Certified bond orders and spin densities of an acyclic C₁₂H₁₄ non-Kekulé diradical in the Hubbard model

The molecule is C₁₂H₁₄, with the SMILES [CH2]C(=C)C(=CC(=C)C=C)C([CH2])=C. Its 12 carbons, numbered in that order, have one π orbital each, and the 11 bonds are 1–2–3, 4–5–6–7, 8–9, 10–11, 2–4, 4–10, 6–8 and 10–12. The Hamiltonian is H = −t Σ hᵢⱼ + U Σ nᵢ↑nᵢ↓, where hᵢⱼ = Σσ (c†ᵢσ cⱼσ + h.c.) hops along a bond. Here t = 1 and U = 2, so energies are in units of t.

Consider the lowest state of this finite lattice model with 12 π electrons and total spin S = Sᶻ = 1, or the equal mixture if there are several. We bound its expectation values of 12 local operators X, such as h₈₉, Sᶻ₁, n₁↑n₁↓ and S₈·S₉. A bond's order is ⟨hᵢⱼ⟩/2.

Bounds are rounded outwards (lower ones down, upper ones up). Ratios and percentages come from the printed numbers.

The Hückel levels are ±2.224, ±1.777, ±1.414, ±0.845, ±0.423 and 0 (twice), so 12 free electrons leave an open shell, with two in the two orbitals at 0. A Lanczos vector of spin 1 over 627,264 determinants shows that the lowest triplet has ⟨H⟩ ≤ −8.8797, against −8.1971 for the best determinant found, a correlation energy of 0.6826. So that triplet's ⟨X⟩ lies between the least and greatest values over all moments that obey its ceiling on ⟨H⟩, make ⟨A†B⟩ a positive semidefinite matrix, and have ⟨A†Z⟩ = 0 for Z = Σnᵢ − 12 and the total Sᶻ − 1 and S⁺. They are also invariant under particle–hole conjugation and the eight permutations of the atoms that preserve H. A and B run over 1, cᵢσ, nᵢ, nᵢ↑nᵢ↓, cᵢ↑cᵢ↓ and the spins Sᵢ and the families below, together with adjoints, spin-rotated images and i ↔ j.

level | added | moments | ⟨H⟩ ≥ | room under the ceiling | room/correlation energy | seconds for all X
1 | nᵢ↓cᵢ↑ on the 12 atoms | 362 | −9.3583 | 0.4786 | 70% | 3.3
2 | Sᶻᵢcⱼ↑ + S⁻ᵢcⱼ↓ on the 11 bonds | 656 | −9.0441 | 0.1644 | 24% | 8.6
3 | Sᶻᵢcₖ↑ + S⁻ᵢcₖ↓ on the 14 pairs i, k two bonds apart; nᵢcⱼ↑ on the 11 bonds | 1798 | −8.9462 | 0.0665 | 9.7% | 92
4 | stationarity conditions, ⟨[H, A†B]⟩ = 0, true of any eigenstate, for A and B of the form cᵢ↑ or nᵢ↓cᵢ↑ | 1883 | −8.9449 | 0.0652 | 9.6% | 130

Each end of each interval on ⟨X⟩ has its own verified certificate.

X | free electrons | level 1 | level 2 | level 3 | level 4 | symmetry-averaged trial state
h₁₂ | 1.304 | [0.84, 1.39] | [0.99, 1.32] | [1.071, 1.278] | [1.104, 1.248] | 1.200
h₂₄ | 0.751 | [0.23, 1.24] | [0.46, 1.09] | [0.559, 0.967] | [0.648, 0.870] | 0.737
h₄₅ | 1.538 | [0.20, 1.84] | [0.78, 1.70] | [1.057, 1.615] | [1.131, 1.536] | 1.406
h₅₆ | 0.894 | [0.04, 1.70] | [0.40, 1.41] | [0.561, 1.221] | [0.685, 1.095] | 0.855
h₈₉ | 1.823 | [0.50, 1.99] | [1.10, 1.92] | [1.348, 1.845] | [1.450, 1.810] | 1.654
h₈₉ − h₂₄ | 1.072 | [−0.38, 1.53] | [0.24, 1.29] | [0.521, 1.171] | [0.666, 1.088] | 0.917
Sᶻ₁ | 0.250 | [−0.04, 0.37] | [0.12, 0.36] | [0.199, 0.343] | [0.212, 0.327] | 0.294
Sᶻ₂ | 0.000 | [−0.26, 0.22] | [−0.20, 0.11] | [−0.158, 0.035] | [−0.113, −0.009] | −0.069
n₁↑n₁↓ | 0.187 | [0.029, 0.168] | [0.060, 0.146] | [0.076, 0.132] | [0.082, 0.123] | 0.105
n₂↑n₂↓ | 0.250 | [0.09, 0.31] | [0.129, 0.239] | [0.149, 0.219] | [0.152, 0.216] | 0.185
S₂·S₄ | −0.053 | [−0.62, 0.62] | [−0.26, 0.04] | [−0.178, −0.017] | [−0.170, −0.021] | −0.082
S₈·S₉ | −0.312 | [−0.71, 0.71] | [−0.60, −0.23] | [−0.551, −0.335] | [−0.493, −0.352] | −0.457

Level 1 proves that the interaction lowers ⟨n₁↑n₁↓⟩. Level 2 proves that bond 8–9 has a higher order than 2–4. Level 3 proves that the interaction lowers ⟨S₈·S₉⟩. Level 4 proves that the spin density on atom 2 is negative. Subtracting level 4's intervals of h₈₉ and h₂₄ would give [0.580, 1.162], 1.38 times as wide as bounding the difference itself. Stationarity narrows the intervals by 7% for S₂·S₄ up to 46% for Sᶻ₂.

A worse trial state raises the ceiling. At level 3 the interval for h₂₄ then grows like this:

ceiling raised by | room | interval | width/√room
0 | 0.0665 | [0.559, 0.967] | 1.6
0.07 | 0.1365 | [0.463, 1.043] | 1.6
0.2 | 0.2665 | [0.335, 1.135] | 1.5
1 | 1.0665 | [−0.125, 1.364] | 1.4

From the first row to the third, the width goes as the room to the power 0.49, near the ½ expected if the least energy at fixed ⟨X⟩ is quadratic in ⟨X⟩.